Three to six bosons of nucleon mass with a Morse force: energy bounds

N bosons of nucleon mass move in the three-dimensional continuum at zero total momentum, with H = Σpᵢ²/2m + Σv(rᵢⱼ) and
v(r) = 2000 exp(−3r) − 469 exp(−1.5r).
Energies are in MeV and lengths in fm, with ħ²/m = 41.47. N = 3 and 4 model the triton and ⁴He, whose spin and isospin allow a symmetric function of space; N = 5 and 6 are not nuclei. Bound the ground-state energy E for N = 3 to 6, and decide which clusters are stable.

Bounds and ranges are rounded outwards (lower ends down, upper ends up), with pair levels rounded down, and ⟨h⟩ and its terms up. Percentages come from the printed numbers, and those after ≤ are rounded up.

Pair bounds. E is at least the number of pairs times the lowest level of h = −a∇² + v. Dropping each pair's overall motion gives a = 41.47/(N − 1); the Hall–Post identity Σ(pᵢ − pⱼ)² = NΣpᵢ² − (Σpᵢ)² drops nothing and gives a = 82.94/N. From above, exp(−Σrᵢⱼ²/2Ns) gives each pair ⟨h⟩ = 3a/4s + ⟨v⟩. Percentages are gaps to the best upper bound, relative to its size.

N = 3. With a = 20.735, E ≥ 3 × (−3.35) = −10.05 (174%); with a ≈ 27.65, E ≥ 3 × (−1.69) = −5.07 (38%, 0.02 s). At s = 8.14, E ≤ 3 × (2.548 − 2.576) = −0.084; a function of Σrᵢⱼ² reaches −0.830.

N = 4. With a ≈ 13.82, E ≥ 6 × (−6.03) = −36.18 (156%); with a = 20.735, E ≥ 6 × (−3.35) = −20.10 (42%, 0.02 s). At s = 5.59, E ≤ 6 × (2.782 − 3.597) = −4.890; a function of Σrᵢⱼ² reaches −5.405.

N = 5. With a ≈ 10.37, E ≥ 10 × (−8.01) = −80.10 (148%); with a = 16.588, E ≥ 10 × (−4.80) = −48.00 (48%, 0.04 s). At s = 4.76, E ≤ 10 × (2.614 − 4.034) = −14.200; a function of Σrᵢⱼ² reaches −14.637.

N = 6. With a = 8.294, E ≥ 15 × (−9.51) = −142.65 (145%); with a ≈ 13.82, E ≥ 15 × (−6.03) = −90.45 (55%, 0.01 s). At s = 4.32, E ≤ 15 × (2.400 − 4.278) = −28.170; a function of Σrᵢⱼ² reaches −28.671.

Upper bounds from sums of K Gaussians exp(−Σcᵢⱼrᵢⱼ²), symmetrized as needed:
system | K | E ≤ | gap to the best lower bound | time
N = 3 | 1 | −0.087 | 136% | 0.01 s
N = 3 | 4 | −3.528 | 42% | 0.1 s
N = 3 | 12 | −3.667 | 38% | 0.5 s
N = 3 | 32 | −3.669 | 38% | 3.9 s
N = 4 | 1 | −4.89 | 108% | 0.01 s
N = 4 | 4 | −13.95 | 44% | 0.5 s
N = 4 | 10 | −14.11 | 42% | 1.9 s
N = 4 | 24 | −14.13 | 42% | 22 s
N = 5 | 1 | −14.206 | 104% | 0.07 s
N = 5 | 2 | −30.16 | 55% | 1.3 s
N = 5 | 6 | −32.14 | 49% | 13 s
N = 5 | 14 | −32.35 | 48% | 61 s
N = 6 | 1 | −28.17 | 107% | 0.4 s
N = 6 | 2 | −53.70 | 63% | 19 s
N = 6 | 4 | −56.95 | 57% | 62 s
N = 6 | 7 | −58.30 | 55% | 178 s
Temple's inequality is not used, as it needs ⟨H²⟩, which for this potential and these states was not available in closed form.

Uncertified moments, in h's lowest level / in the last trial state:
N | ⟨T⟩ | rms r | R: probability of r < R
3 | 15.42 / 13.95 | 4.307 / 4.298 | 1.6: 0.090 / 0.079; 3.2: 0.499 / 0.453; 7.9: 0.950 / 0.958
4 | 37.52 / 31.39 | 3.233 / 3.402 | 1.5: 0.106 / 0.090; 2.6: 0.494 / 0.409; 5.6: 0.950 / 0.946
5 | 66.91 / 52.02 | 2.798 / 3.090 | 1.4: 0.100 / 0.084; 2.4: 0.515 / 0.397; 4.6: 0.947 / 0.916
6 | 102.7 / 74.92 | 2.558 / 2.930 | 1.4: 0.114 / 0.094; 2.2: 0.493 / 0.354; 4.1: 0.947 / 0.888
Dividing ⟨h⟩'s excess by h's even-parity gap bounds the chance that a pair is outside that level: (−1.223 + 1.69)/1.69 ≤ 28% for N = 3, (−2.355 + 3.35)/3.35 ≤ 30% for N = 4, (−3.235 + 4.80)/4.80 ≤ 33% for N = 5 and (−3.886 + 6.03)/6.03 ≤ 36% for N = 6.

Results. Two particles have energy in [−0.16364, −0.16363] MeV. For N = 3, −5.07 ≤ E ≤ −3.669: it is 3.5 to 5.0 MeV below its lowest break-up threshold. For N = 4, −20.10 ≤ E ≤ −14.13: it is 9.0 to 16.5 MeV below its lowest break-up threshold. For N = 5, −48.00 ≤ E ≤ −32.35: it is 12 to 34 MeV below its lowest break-up threshold. For N = 6, −90.45 ≤ E ≤ −58.30: it is 10 to 59 MeV below its lowest break-up threshold.